Ground state of 24 particles with the Riesz repulsion 1/r⁶ in a 3D harmonic trap

24 identical classical particles move in 3 dimensions, each with the energy U = ρ²/2 at distance ρ from the centre. Each of the 276 pairs adds v = 1/r⁶, with r the straight-line distance. Enclose the lowest energy E₀ over all configurations.

Bounds are rounded outwards (lower ones down, upper ones up). Gaps come from the printed bounds.

The tangent in r² at r = 1.87 gives v ≥ 0.093542 − 0.020063r² (rounded outwards). As Σ_pairs r² ≤ 24 Σρ², each particle is left with U − 0.481512ρ² ≥ 0, and E₀ ≥ 25.8.

The best of 600 numerical descents (point group Cs), with its particles grouped by ρ, and with distances and energies from the unrounded positions:
particles | ρ | nearest r | ΣU | Σv within
3 | 0.7 to 0.75 | 1.236 | 0.772 | 0.821
21 | 1.52 to 1.98 | 1.29 to 1.42 | 33.464 | 6.923
Pairs between rows add 3.668. The total, verified and rounded up, gives E₀ ≤ 45.65.

Let K(x, x′) = Σ_m K_m(ρ, ρ′) P_m(cos γ), with Legendre polynomials of the angle γ at the centre. If each K_m is a positive semidefinite form in a few functions of ρ, then Σ_ij K, with i = j included, is a sum of squares. Subtracting it and sharing the one-body terms among the pairs gives E₀ ≥ 276 min [v − 2K(x, x′) + W(x) + W(x′)] with W = [U − K(x, x)]/23. With functions adapted to the trial configuration above, a semidefinite program picks K at sampled positions, and the minimum is then bounded rigorously on small cells, and far out by the growth of U. Its dual, the relaxed optimum, is a pair distribution that no configuration need have. The table gives its (uncertified) particle count and mean ρ in zones cut midway between the rows above. Gaps are relative to 24a|v′(a)| = 23.8, with a = 1.35 the median nearest distance.
functions for m = 0, 1, … | relaxed optimum | lower bound | gap | seconds
3 1 1 1 | 16.81 at 1.03, 7.19 at 1.82 | 29.4 | 68% | 6.9
4 2 2 1 1 1 | 3.57 at 0.54, 20.43 at 1.61 | 38.33 | 31% | 6.8
5 3 3 2 2 1 1 | 3.83 at 0.77, 20.17 at 1.73 | 43.46 | 9.2% | 7.6
6 4 4 3 3 2 2 1 1 | 4.46 at 0.84, 19.54 at 1.8 | 44.75 | 3.8% | 9.6
6 5 4 4 3 3 2 2 2 1 1 1 1 | 3.74 at 0.78, 20.26 at 1.79 | 45.05 | 2.5% | 11

Of the best kernel's gap of 0.60 (with shares from unrounded values), 14% is the trial's Σ_ij K, led by m = 7 (5%). Passing from sampled positions to whole cells loses 14%, and the rest is pairs above the minimum.

The number n of particles with ρ < 1.125 is 3 in the trial and 3.74 in the best kernel's relaxed optimum. Once n is fixed, pairs with two, one or no particles there can have separate minima. For n = 3 a new kernel gives 3 × 0.14909 + 63 × 0.16303 + 210 × 0.16373 ≥ 45.10. One more kernel is made for n = 0 to 2 together and one for n = 4 to 24 together (27 s in all), and each n takes the best bound from any kernel, the earlier ones included:
n | E, at least
0 | 45.19
1 | 45.17
2 | 45.14
3 | 45.10
4 | 45.08
5 | 45.12
6 | 45.16
7 | 45.22
8 | 45.28
9 | 45.34
10 | 45.42
11 | 45.50
12 | 45.59
13 to 24 | 45.69
Bounds above 45.65 rule out all but n = 0 to 12 for a ground state. In all, 45.08 ≤ E₀ ≤ 45.65, a gap of 2.4% against the tangent's 83%.